# A lower bound from separate bonds, with squares for the couplings between them: one C–C σ bond and one C–H σ bond of biacetyl with its C4–C5 bond stretched to 3.50 Å

Biacetyl (C₄H₆O₂, SMILES CC(=O)C(C)=O, with its heavy atoms numbered from the left), with its C4–C5 bond stretched from 1.50 to 3.50 Å. Bond lengths in Å: C5–H11 1.09. We keep 4 electrons in 4 atom-centred combinations of RHF/6-31G orbitals, and freeze the other 42. They are 1 = sp(C5→H11), 2 = s(H11), 3 = sp(C4→C5), 4 = p(C5→C4). Only the Coulomb integrals (pp|qq) and the larger exchange integrals (pq|pq) are kept, and the mean field of the others is included in h.

H = Σ h_pq E_pq + ½ Σ (pq|rs) (E_pq E_rs − δ_qr E_ps), where E_pq = a†_p↑ a_q↑ + a†_p↓ a_q↓. It is defined by these rounded integrals, in units of 5 millihartree, with h_pq = h_qp and (pq|rs) = (qp|rs) = (rs|pq). Any others are zero.
h11 = −308, h22 = −252, h33 = −259, h44 = −279, h12 = −81, h14 = −8, h24 = 7, h34 = −23
(11|11) = 159, (11|22) = 98, (11|33) = 35, (11|44) = 98, (22|22) = 164, (22|33) = 30, (22|44) = 62, (33|33) = 132, (33|44) = 48, (44|44) = 89
(14|14) = 10

Proved bounds are rounded outwards, the gaps between them come from the printed numbers, and a number after “at most” is rounded up. Means, estimates and other approximate numbers below are rounded one at a time, so a list of them can miss its exact total in the last digit, and one that shows as zero may just be small. The bounds and gains that are used to compare choices come from unrounded coefficients, so a proof with rounded ones can differ from them. Choices that are combined are tuned again together, so their gains do not simply add.

The aim is to bound the lowest energy E of 4 electrons from below, while solving nothing larger than two orbitals. Write E12 for E_pq with p = 1 and q = 2, n1 = E11, T12 = E12 + E21, d1 = n1 (n1 − 1)/2 for double occupation, and |X|² = X†X.

An exchange integral K = (pq|pq) contributes −½ K n_p n_q − 2K S_p·S_q + K P_pq to H, where S_p is the spin in orbital p and P_pq = (E_pq² + E_qp²)/2 moves a pair. Between fragments, count its first term as part of the Coulomb repulsion.

## Choosing the fragments

Keep together pairs of orbitals that form bonds in the Hartree–Fock state, and give each fragment the number of electrons that it has there, rounded:
A: orbitals 1 and 2, joined by h12 = −81, with two electrons
B: orbitals 3 and 4, joined by h34 = −23, with two electrons
Solving each bond in the mean field of the rest gives occupations near m = (1.1, 0.9, 1.3, 0.7). The potential that these put on each orbital from the other fragments is (110.6, 82.4, 65.5, 158.1). Measure each fragment's excess of electrons Q, and each bond's dipole D, from them:
QA = n1 + n2 − 2, QB = n3 + n4 − 2
DA = (n1 − n2)/2 − 0.1, DB = (n3 − n4)/2 − 0.3

Then, with the mean field's double counting as the constant,
H = −195.82 + HA + HB + W − 8 T14 + 7 T24 − 20 S1·S4 + 10 P14
HA = −197.4 n1 − 169.6 n2 + 159 d1 + 164 d2 + 98 n1 n2 − 81 T12
HB = −193.5 n3 − 120.9 n4 + 132 d3 + 89 d4 + 48 n3 n4 − 23 T34
W = 55 QA QB − 45 QA DB + 18 QB DA − 26 DA DB

## A trial state

Each bond's lowest singlet comes from a 3 × 3 matrix. With the electrons created in the order of their orbitals, up before down, the fragments' states are close to
φA = 48|20⟩ + 50|↑↓⟩ − 50|↓↑⟩ + 35|02⟩, with ⟨HA⟩ ≈ −404.21 and ⟨DA²⟩ ≈ 0.40
φB = 50|20⟩ + 46|↑↓⟩ − 46|↓↑⟩ + 15|02⟩, with ⟨HB⟩ ≈ −298.17 and ⟨DB²⟩ ≈ 0.29
From the unrounded means, their product Φ has an energy of about −898.22. Mixing in a little of what the couplings do to it, in amounts that are tuned numerically with the whole of H, gives
ψ = (1 + 0.09 DA DB + 0.05 E14 − 0.04 E24 + 0.02 E41) Φ
and summing exactly over its determinants shows that E ≤ −898.97.

## A first bound

Each T lies between −2 and 2, so the hops between fragments contribute at least −30. Each P_pq − 2 S_p·S_q is at least −1, as its two parts act on different occupations, so the exchange contributes at least −10. W has only cross terms, and since 2xy ≥ −x² − y², it becomes a sum of squares once enough of each Q² and D² is added. What is added is subtracted from that fragment's Hamiltonian. The amounts are tuned numerically. A Q² costs nothing so long as the fragment still prefers its own number of electrons, but a D² costs its mean value, so the tuning keeps those small.

Completing squares exactly, with the last Q eliminated, confirms that
W + 83.1 QA² + 39.9 QB² + 15.3 DA² + 25.6 DB² ≥ 0.
Subtract from each fragment's Hamiltonian all the terms that were added for it to complete squares, and also μQ, with μ = −37, which changes nothing as the Q add up to zero. Its lowest levels with each number of electrons, rounded down, are then these.

| fragment | 0 | 1 | 2 | 3 | 4 |
| --- | --- | --- | --- | --- | --- |
| A | −406.56 | −389.52 | −410.52 | −325.44 | −277.56 |
| B | −235.91 | −279.53 | −305.92 | −300.79 | −303.71 |

Adding the lowest of each gives E ≥ −195.82 − 30 − 10 − 410.52 − 305.92 = −952.26.

The lower bound is at most 53.29 below the upper bound. Evaluating each nonnegative part in ψ shows where that slack lies.

| part | slack |
| --- | --- |
| the bound on the hops | 29.05 |
| the bound on the exchange | 10.01 |
| the quadratic form | 13.04 |
| fragment A, above its lowest level | 0.62 |
| fragment B, above its lowest level | 0.57 |

## What to improve

The couplings lower the energy from Φ to ψ by only about 0.75, as they act at second order, while this bound pays for them at first order. The cure is to use squares whose large part gives zero on Φ.

For the hops, it may help to use each bond's bonding and antibonding orbitals, which are nearly full and nearly empty unless the bond is stretched. Name them after the bond, with a star for antibonding. Before normalizing, simple ones are
A = (1, 1) and A* = (1, −1) on orbitals 1 and 2, with ⟨nA*⟩ ≈ 0.03 in φA
B = (4, 3) and B* = (3, −4) on orbitals 3 and 4, with ⟨nB*⟩ ≈ 0.08 in φB
Between the normalized orbitals, the hops are
−(3/√50) T(A, B) + (4/√50) T(A, B*) − (45/√50) T(A*, B) + (60/√50) T(A*, B*)

With the best coefficients, better squares would gain this much (computed, not proved).

| better squares for | gain |
| --- | --- |
| the hops as they stand | 17.48 |
| the hops in terms of bonding and antibonding orbitals | 27.48 |
| the exchange | 7.59 |
| the dipoles | 11.94 |

Combined with the exchange and the dipoles, the two ways of treating the hops would gain about 40.09 and 47.53 in all, when tuned together. Treat the hops in terms of bonding and antibonding orbitals, the exchange and the dipoles.

Besides rounding, two things can make a proof fall short: its tuning leaves safety margins, and it doesn't split a coupling between two fragments if either unrounded part would be under a fifth of it.

## Squares for the hops that Pauli's principle blocks

A hop τ T between two nearly full orbitals p and q can hardly act. Summing over spin, |α a_p† − τ a_q†|²/α = τ T_pq + α (2 − n_p) + (τ²/α)(2 − n_q), in which both new terms nearly vanish on Φ. Between two nearly empty orbitals, use |α a_p + τ a_q|²/α in the same way. With α tuned, and rounding up,
−(3/√50) T(A, B) + 0.66(2 − nA) + 0.28(2 − nB) ≥ 0
(60/√50) T(A*, B*) + 16.5 nA* + 4.37 nB* ≥ 0

## Squares for the charge transfer

Let [Q > 0] and [Q < 0] project on too many and too few electrons in the fragment of orbital p. Removing an electron from p either starts from Q > 0 or ends at Q < 0, so, summing over spin,
|α a_p [Q > 0] + τ a_q|²/α + |α′ a_p† [Q < 0] − τ a_q†|²/α′ = τ T_pq + α n_p [Q > 0] + (τ²/α) n_q + α′ (2 − n_p) [Q < 0] + (τ²/α′)(2 − n_q).
The terms with α and α′ act only on ionized fragments, whose levels have room to come down. A hop's coefficient can be split into a part τ for each of its ends, to use the room in both fragments. With tuned values, and rounding up,
(4/√50) T(A, B*) + 3.2 nA [QA > 0] + 0.1 nB* + 4.5(2 − nA) [QA < 0] + 0.08(2 − nB*) ≥ 0
−(33/√50) T(A*, B) + 60 nA* [QA > 0] + 0.37 nB + 9.8(2 − nA*) [QA < 0] + 2.23(2 − nB) ≥ 0
−(12/√50) T(A*, B) + 1.6 nB [QB > 0] + 1.8 nA* + 19(2 − nB) [QB < 0] + 0.16(2 − nA*) ≥ 0

## Squares for the exchange

The spin S_p of one orbital in a bond turns the bond's singlet into its triplet. So does the anti-Hermitian spin current S_pq − S_qp, where S_pq = ½ a_p† σ a_q with σ the Pauli matrices. A combination Y of the two annihilates the singlet if, apart from its sign, the current's coefficient is the covalent amplitude divided by the sum of the ionic ones. Rounding that gives
Y1 = S1 − 0.6(S12 − S21)

For a spin S_r in another fragment, summing over components, |α Y_p + ½ τ S_r|²/α = τ S_p·S_r + α |Y_p|² + (τ²/4α) S_r², and α can grow until an excited level of p's fragment comes down to its ground state. With tuned values, and rounding up,
−20 S1·S4 + 56|Y1|² + 1.79 S4² ≥ 0

Removing a pair from orbital p, with b_p = a_p↓ a_p↑, either starts from Q > 0 in its fragment or ends at Q < −1. With brackets for the projectors on these, and e_p = 1 − n_p + d_p for an empty orbital, the squares |α b_p [Q > 0] + τ b_q|²/α + |α′ b_p† [Q < −1] + τ b_q†|²/α′ give, after rounding up,
10 P14 + 22.5 d1 [QA > 0] + 4.45 d4 + 84 e1 [QA < −1] + 1.2 e4 ≥ 0

## Squares for the dispersion

Give half of each product of two dipoles to each of its bonds. The terms of W with a dipole are then Σ D V, where the fields are
VA = 18 QB − 13 DB
VB = −45 QA − 13 DA
D doesn't vanish on a bond's state φ, but the anti-Hermitian current E_pq − E_qp excites φ in nearly the same way. So R = D + y (E_pq − E_qp) nearly annihilates it, when y minimizes the length of Rφ:
RA = DA − 0.41(E12 − E21), with ⟨|RA|²⟩ ≈ 0.001 in φA
RB = DB − 0.31(E34 − E43), with ⟨|RB|²⟩ ≈ 0.020 in φB
The current drops out of the cross term of the square w |R + V/2w|² = w |R|² + D V + V²/4w, because it commutes with V. That replaces D V by −V²/4w, a polarization energy, and subtracts w |R|² from the bond's Hamiltonian. So w can grow until that brings one of the bond's other levels down to φ. Tuning all the coefficients together gives w = 47.5 for A and w = 34.5 for B. What is left of W is its terms with two Q, which we call W′.

## The improved bound

Completing squares exactly, with the last Q eliminated, confirms that
W′ − VA²/190 − VB²/138 + 53.7 QA² + 33.8 QB² + 2.7 DA² + 1.4 DB² ≥ 0.
Subtract from each fragment's Hamiltonian all the terms that were added for it to complete squares, and also μQ, with μ = −37, which changes nothing as the Q add up to zero. Its lowest levels with each number of electrons, rounded down, are then these.

| fragment | 0 | 1 | 2 | 3 | 4 |
| --- | --- | --- | --- | --- | --- |
| A | −403.55 | −405.23 | −406.28 | −402.97 | −345.81 |
| B | −256.82 | −301.49 | −302.69 | −301.38 | −297.57 |

Adding the lowest of each gives E ≥ −195.82 − 406.28 − 302.69 = −904.79.

The lower bound is at most 5.82 below the upper bound. Evaluating each nonnegative part in ψ shows where that slack lies.

| part | slack |
| --- | --- |
| the squares for T(A, B) | 0.05 |
| the squares for T(A, B*) | 0.15 |
| the squares for T(A*, B) | 0.62 |
| the squares for T(A*, B*) | 0.82 |
| the squares for S1·S4 | 0.84 |
| the squares for P14 | 0.62 |
| the square with RA | 0.13 |
| the square with RB | 0.98 |
| the quadratic form | 0.78 |
| fragment A, above its lowest level | 0.21 |
| fragment B, above its lowest level | 0.62 |

## Result

So −904.79 ≤ E ≤ −898.97 is proved for this Hamiltonian. The window is 5.82 wide (about 29 millihartree). Diagonalizing in floating point gives E ≈ −899.18, which isn't part of the proof.

# The same method for 6 electrons in 6 orbitals of carbodiimide

Carbodiimide (CH₂N₂, SMILES N=C=N, with its heavy atoms numbered from the left). Bond lengths in Å: N1–C, C–N3 1.20. We keep 6 electrons in 6 atom-centred combinations of RHF/def2-SVP orbitals, and freeze the other 16. They are 1 = sp(N1→C), 2 = sp(C→N1), 3 = p(N1), 4 = p(C), 5 = p′(C), 6 = p(N3). Only the Coulomb integrals (pp|qq) and the larger exchange integrals (pq|pq) are kept, and the mean field of the others is included in h. Off-diagonal elements of h that are smaller than 20 millihartree are dropped.

H = Σ h_pq E_pq + ½ Σ (pq|rs) (E_pq E_rs − δ_qr E_ps), where E_pq = a†_p↑ a_q↑ + a†_p↓ a_q↓. It is defined by these rounded integrals, in millihartree, with h_pq = h_qp and (pq|rs) = (qp|rs) = (rs|pq). Any others are zero.
h11 = −3139, h22 = −2874, h33 = −2689, h44 = −2504, h55 = −2544, h66 = −2105, h12 = −777, h15 = 46, h25 = −42, h26 = 31, h34 = −214, h56 = −214
(11|11) = 1044, (11|22) = 625, (11|33) = 735, (11|44) = 442, (11|55) = 479, (11|66) = 260, (22|22) = 846, (22|33) = 464, (22|44) = 630, (22|55) = 623, (22|66) = 327, (33|33) = 696, (33|44) = 365, (33|55) = 393, (33|66) = 242, (44|44) = 608, (44|55) = 542, (44|66) = 393, (55|55) = 607, (55|66) = 366, (66|66) = 695
(13|13) = 89, (24|24) = 91, (25|25) = 70, (45|45) = 27

The aim is to bound the lowest energy E of 6 electrons from below, while solving nothing larger than two orbitals.

## Choosing the fragments

Keep together pairs of orbitals that form bonds in the Hartree–Fock state, and give each fragment the number of electrons that it has there, rounded:
A: orbitals 1 and 2, joined by h12 = −777, with two electrons
B: orbitals 3 and 4, joined by h34 = −214, with two electrons
C: orbitals 5 and 6, joined by h56 = −214, with two electrons
Solving each bond in the mean field of the rest gives occupations near m = (1.1, 0.9, 1.3, 0.7, 0.7, 1.3). The potential that these put on each orbital from the other fragments is (1880.35, 1849.05, 1766.85, 1893.1, 1936.95, 1170). Measure each fragment's excess of electrons Q, and each bond's dipole D, from them:
QA = n1 + n2 − 2, QB = n3 + n4 − 2, QC = n5 + n6 − 2
DA = (n1 − n2)/2 − 0.1, DB = (n3 − n4)/2 − 0.3, DC = (n5 − n6)/2 + 0.3

Then, with the mean field's double counting as the constant,
H = −5115.735 + HA + HB + HC + W + 46 T15 − 42 T25 + 31 T26 − 178 S1·S3 + 89 P13 − 182 S2·S4 + 91 P24 − 140 S2·S5 + 70 P25 − 54 S4·S5 + 27 P45
HA = −1258.65 n1 − 1024.95 n2 + 1044 d1 + 846 d2 + 625 n1 n2 − 777 T12
HB = −922.15 n3 − 610.9 n4 + 696 d3 + 608 d4 + 365 n3 n4 − 214 T34
HC = −607.05 n5 − 935 n6 + 607 d5 + 695 d6 + 366 n5 n6 − 214 T56
W = 545.25 QA QB + 413.5 QA QC + 64 QA DB + 240 QA DC + 389.125 QB QC + 42 QB DA + 143.25 QB DC − 88 QC DA − 143.25 QC DB + 369 DA DB − 42 DA DC + 15.5 DB DC

## A trial state

Each bond's lowest singlet comes from a 3 × 3 matrix. With the electrons created in the order of their orbitals, up before down, the fragments' states are close to
φA = 48|20⟩ + 50|↑↓⟩ − 50|↓↑⟩ + 42|02⟩, with ⟨HA⟩ ≈ −3065.4 and ⟨DA²⟩ ≈ 0.45
φB = 50|20⟩ + 42|↑↓⟩ − 42|↓↑⟩ + 19|02⟩, with ⟨HB⟩ ≈ −1517.3 and ⟨DB²⟩ ≈ 0.34
φC = 19|20⟩ + 42|↑↓⟩ − 42|↓↑⟩ + 50|02⟩, with ⟨HC⟩ ≈ −1531.8 and ⟨DC²⟩ ≈ 0.34
From the unrounded means, their product Φ has an energy of about −11230.8. Mixing in a little of what the couplings do to it, in amounts that are tuned numerically with the whole of H, gives
ψ = (1 − 0.15 DA DB + 0.02 DA DC − 0.03 E15 + 0.03 E25) Φ
and summing exactly over its determinants shows that E ≤ −11240.0.

## A first bound

Each T lies between −2 and 2, so the hops between fragments contribute at least −238. Each P_pq − 2 S_p·S_q is at least −1, as its two parts act on different occupations, so the exchange contributes at least −277.

Completing squares exactly, with the last Q eliminated, confirms that
W + 746 QA² + 350 QB² + 343 QC² + 203 DA² + 190 DB² + 51 DC² ≥ 0.
Subtract from each fragment's Hamiltonian all the terms that were added for it to complete squares, and also μQ, with μ = −79, which changes nothing as the Q add up to zero. Its lowest levels with each number of electrons, rounded down, are then these.

| fragment | 0 | 1 | 2 | 3 | 4 |
| --- | --- | --- | --- | --- | --- |
| A | −3144.1 | −2802.6 | −3159.9 | −2727.2 | −3005.3 |
| B | −1575.1 | −1495.8 | −1588.9 | −1474.1 | −1561.2 |
| C | −1534.6 | −1471.0 | −1549.6 | −1449.7 | −1536.7 |

Adding the lowest of each gives E ≥ −5115.735 − 238 − 277 − 3159.9 − 1588.9 − 1549.6 = −11929.135.

The lower bound is at most 689.2 below the upper bound.

| part | slack |
| --- | --- |
| the bound on the hops | 236.2 |
| the bound on the exchange | 277.0 |
| the quadratic form | 155.9 |
| fragment A, above its lowest level | 9.8 |
| fragment B, above its lowest level | 9.4 |
| fragment C, above its lowest level | 0.8 |
| rounding of the total and of the rows above | 0.1 |

## What to improve

The couplings lower the energy from Φ to ψ by only about 9.2, as they act at second order, while this bound pays for them at first order.

For the hops, it may help to use each bond's bonding and antibonding orbitals, which are nearly full and nearly empty unless the bond is stretched. Before normalizing, simple ones are
A = (1, 1) and A* = (1, −1) on orbitals 1 and 2, with ⟨nA*⟩ ≈ 0.01 in φA
B = (4, 3) and B* = (3, −4) on orbitals 3 and 4, with ⟨nB*⟩ ≈ 0.04 in φB
C = (3, 4) and C* = (4, −3) on orbitals 5 and 6, with ⟨nC*⟩ ≈ 0.04 in φC
Between the normalized orbitals, the hops are
(136/√50) T(A, C) − (77/√50) T(A, C*) + (140/√50) T(A*, C) + (445/√50) T(A*, C*)

With the best coefficients, better squares would gain this much (computed, not proved).

| better squares for | gain |
| --- | --- |
| the hops as they stand | 188.5 |
| the hops in terms of bonding and antibonding orbitals | 234.2 |
| the exchange | 225.2 |
| the dipoles | 157.1 |

Combined with the exchange and the dipoles, the two ways of treating the hops would gain about 547.8 and 614.5 in all, when tuned together. Treat the hops in terms of bonding and antibonding orbitals, the exchange and the dipoles.

## Squares for the hops that Pauli's principle blocks

With α tuned, and rounding up,
(136/√50) T(A, C) + 32(2 − nA) + 11.6(2 − nC) ≥ 0
(445/√50) T(A*, C*) + 107 nA* + 37.1 nC* ≥ 0

## Squares for the charge transfer

With tuned values, and rounding up,
−(77/√50) T(A, C*) + 16 nA [QA > 0] + 7.5 nC* + 104(2 − nA) [QA < 0] + 1.2(2 − nC*) ≥ 0
(69/√50) T(A*, C) + 82 nA* [QA > 0] + 1.2 nC + 18(2 − nA*) [QA < 0] + 5.3(2 − nC) ≥ 0
(71/√50) T(A*, C) + 7.8 nC [QC > 0] + 13 nA* + 84(2 − nC) [QC < 0] + 1.3(2 − nA*) ≥ 0

## Squares for the exchange

The spin S_p of one orbital in a bond turns the bond's singlet into its triplet. So does the anti-Hermitian spin current S_pq − S_qp, where S_pq = ½ a_p† σ a_q with σ the Pauli matrices. A combination Y of the two annihilates the singlet if, apart from its sign, the current's coefficient is the covalent amplitude divided by the sum of the ionic ones. Rounding that gives
Y1 = S1 − 0.56(S12 − S21)
Y2 = S2 + 0.56(S12 − S21)
Y4 = S4 + 0.61(S34 − S43)
Y5 = S5 − 0.61(S56 − S65)

With tuned values, and rounding up,
−178 S1·S3 + 471|Y1|² + 16.9 S3² ≥ 0
−138 S2·S4 + 303|Y2|² + 15.8 S4² ≥ 0
−44 S2·S4 + 105|Y4|² + 4.7 S2² ≥ 0
−82 S2·S5 + 201|Y2|² + 8.4 S5² ≥ 0
−58 S2·S5 + 114|Y5|² + 7.4 S2² ≥ 0
−22 S4·S5 + 55|Y4|² + 2.2 S5² ≥ 0
−32 S4·S5 + 59|Y5|² + 4.4 S4² ≥ 0

Removing a pair from orbital p, with b_p = a_p↓ a_p↑, either starts from Q > 0 in its fragment or ends at Q < −1. With brackets for the projectors on these, and e_p = 1 − n_p + d_p for an empty orbital, the squares |α b_p [Q > 0] + τ b_q|²/α + |α′ b_p† [Q < −1] + τ b_q†|²/α′ give
65 P13 + 400 d1 [QA > 0] + 10.6 d3 + 112 e1 [QA < −1] + 37.8 e3 ≥ 0
24 P13 + 119 d3 [QB > 0] + 4.9 d1 + 140 e3 [QB < −1] + 4.2 e1 ≥ 0
91 P24 + 177 d2 [QA > 0] + 46.8 d4 + 650 e2 [QA < −1] + 12.8 e4 ≥ 0
70 P25 + 177 d2 [QA > 0] + 27.7 d5 + 437 e2 [QA < −1] + 11.3 e5 ≥ 0
27 P45 + 176 d4 [QB > 0] + 4.2 d5 + 205 e4 [QB < −1] + 3.6 e5 ≥ 0

## Squares for the dispersion

The terms of W with a dipole are then Σ D V, where the fields are
VA = 42 QB − 88 QC + 184.5 DB − 21 DC
VB = 64 QA − 143.25 QC + 184.5 DA + 7.75 DC
VC = 240 QA + 143.25 QB − 21 DA + 7.75 DB
D doesn't vanish on a bond's state φ, but the anti-Hermitian current E_pq − E_qp excites φ in nearly the same way. So R = D + y (E_pq − E_qp) nearly annihilates it, when y minimizes the length of Rφ:
RA = DA − 0.45(E12 − E21), with ⟨|RA|²⟩ ≈ 0.002 in φA
RB = DB − 0.36(E34 − E43), with ⟨|RB|²⟩ ≈ 0.009 in φB
RC = DC − 0.36(E56 − E65), with ⟨|RC|²⟩ ≈ 0.009 in φC
Tuning all the coefficients together gives w = 561 for A, w = 364 for B and w = 145 for C.

## The improved bound

Completing squares exactly, with the last Q eliminated, confirms that
W′ − VA²/2244 − VB²/1456 − VC²/580 + 344 QA² + 234 QB² + 281 QC² + 30 DA² + 21 DB² + 2 DC² ≥ 0.
Subtract from each fragment's Hamiltonian all the terms that were added for it to complete squares, and also μQ, with μ = −87, which changes nothing as the Q add up to zero. Its lowest levels with each number of electrons, rounded down, are then these.

| fragment | 0 | 1 | 2 | 3 | 4 |
| --- | --- | --- | --- | --- | --- |
| A | −3069.8 | −2773.5 | −3091.3 | −3084.1 | −2580.1 |
| B | −1540.3 | −1444.5 | −1557.1 | −1552.0 | −1451.2 |
| C | −1530.4 | −1549.4 | −1553.1 | −1550.2 | −1420.5 |

Adding the lowest of each gives E ≥ −5115.735 − 3091.3 − 1557.1 − 1553.1 = −11317.235.

The lower bound is at most 77.3 below the upper bound.

| part | slack |
| --- | --- |
| the squares for T(A, C) | 0.8 |
| the squares for T(A, C*) | 2.7 |
| the squares for T(A*, C) | 3.6 |
| the squares for T(A*, C*) | 2.6 |
| the squares for S1·S3 | 7.1 |
| the squares for P13 | 8.6 |
| the squares for S2·S4 | 8.6 |
| the squares for P24 | 7.8 |
| the squares for S2·S5 | 6.6 |
| the squares for P25 | 6.1 |
| the squares for S4·S5 | 2.8 |
| the squares for P45 | 1.6 |
| the square with RA | 1.2 |
| the square with RB | 7.1 |
| the square with RC | 1.7 |
| the quadratic form | 5.2 |
| fragment A, above its lowest level | 2.5 |
| fragment B, above its lowest level | 0.2 |
| fragment C, above its lowest level | 0.5 |

## Result

So, rounding outwards, −11317.3 ≤ E ≤ −11240.0 is proved for this Hamiltonian. The window is 77.3 millihartree wide. Diagonalizing in floating point gives E ≈ −11247.3, which isn't part of the proof.